Smearing bounds for an electron gas in three bands

Point charges Z fill space on a rigid background of charge density −3/(4πr_s³), with Coulomb forces, in Hartree units. We bound the ground-state energy per particle, ε, at r_s = 0.1, 0.6, 8 and 50.

Species | Fixed share | Z | Principal masses | Statistics
A | 0.1 | 1 | 1, 1, 5 | Fermi, eight flavours
B | 0.1 | 1 | 3, 3, 15 | Fermi, four flavours
C | 0.8 | 1 | 8 | Fermi, two flavours

Bounds are rounded outwards (lower ones down, upper ones up), and each species' trial energy is rounded up. Gaps come from the printed numbers.

Following Lieb and Narnhofer, smear each charge over a radius R, with a share Q(y) of it within yR. By Newton's theorem that lowers the repulsion, and with the self-energies Z²α/R added the electrostatic energy is positive. Here α = (1 + ∫₀¹Q²/y² dy)/2. The background costs ZβR²/(2r_s³) more, with β = ∫₀¹y² dQ. The best R = r_s∛(Zα/β) bounds the potential energy by −cZ^(5/3)/r_s, where c = (3/2)∛(α²β).

(a) The density ∝ y²(1 + y)(1 − y)² has Q = (168/13)y⁵ − (140/13)y⁶ − (120/13)y⁷ + (105/13)y⁸, so Q²/y² = (28224/169)y⁸ − (47040/169)y⁹ − (20720/169)y¹⁰ + (68880/169)y¹¹ − (15000/169)y¹² − (25200/169)y¹³ + (11025/169)y¹⁴. Then 2α = 1 + 3136/169 − 4704/169 − 20720/1859 + 5740/169 − 15000/2197 − 1800/169 + 735/169 = 34108/24167, and β = 120/13 − 105/13 − 280/39 + 84/13 = 17/39. So ∛(α/β) = 1.174 and c ≤ 0.9015.

(b) The density ∝ (1 + 5y²)(1 − y²) has Q = (35/44)y³ + (21/11)y⁵ − (75/44)y⁷, so Q²/y² = (1225/1936)y⁴ + (735/242)y⁶ + (903/968)y⁸ − (1575/242)y¹⁰ + (5625/1936)y¹². Then 2α = 1 + 245/1936 + 105/242 + 301/2904 − 1575/2662 + 5625/25168 = 67270/51909, and β = 21/44 + 15/11 − 175/132 = 17/33. So ∛(α/β) = 1.079 and c ≤ 0.9004.

(c) The density ∝ (1 + 5y²)(1 − y) has Q = (4/3)y³ − y⁴ + 4y⁵ − (10/3)y⁶, so Q²/y² = (16/9)y⁴ − (8/3)y⁵ + (35/3)y⁶ − (152/9)y⁷ + (68/3)y⁸ − (80/3)y⁹ + (100/9)y¹⁰. Then 2α = 1 + 16/45 − 4/9 + 5/3 − 19/9 + 68/27 − 8/3 + 100/99 = 1973/1485, and β = 4/5 − 2/3 + 20/7 − 5/2 = 103/210. So ∛(α/β) = 1.106 and c ≤ 0.9007.

The uniform ball has α = β = 3/5 and c = 9/10, the best of these. Ideal Fermi seas, with the masses' geometric mean, bound the kinetic energy by (0.1 × 0.05524753 + 0.1 × 0.02923333 + 0.8 × 0.1190272)/r_s² = 0.1036698/r_s². From above, fermions take the best of a Fermi sea, a polarized one and a polarized determinant of Gaussians on a bcc lattice. The species are either mixed but independent, or apart in neutral domains, and the table has each one's energy per particle.

r_s | 0.1 | 0.6 | 8 | 50
ε ≥, (a) | 1.351 | −1.215 | −0.1111 | −0.01799
ε ≥, (b) | 1.362 | −1.213 | −0.1110 | −0.01797
ε ≥, (c) | 1.359 | −1.214 | −0.1110 | −0.01798
ε ≥, uniform balls | 1.366 | −1.213 | −0.1109 | −0.01796
A mixed | 4.257 (sea) | −0.057 (sea) | −0.0340 (crystal) | −0.00716 (crystal)
B mixed | 1.326 (sea) | −0.218 (polarized) | −0.0416 (crystal) | −0.00765 (crystal)
C mixed | 7.650 (sea) | −0.378 (sea) | −0.0829 (crystal) | −0.01528 (crystal)
ε ≤, mixed | 6.679 | −0.329 | −0.0738 | −0.01370
A apart | 22.912 (sea) | 0.257 (sea) | −0.0556 (crystal) | −0.01428 (crystal)
B apart | 10.127 (sea) | −0.196 (sea) | −0.0792 (crystal) | −0.01581 (crystal)
C apart | 9.231 (sea) | −0.379 (sea) | −0.0885 (crystal) | −0.01641 (crystal)
ε ≤, apart | 10.689 | −0.297 | −0.0842 | −0.01613
best gap/(0.9/r_s) | 59% | 59% | 24% | 10%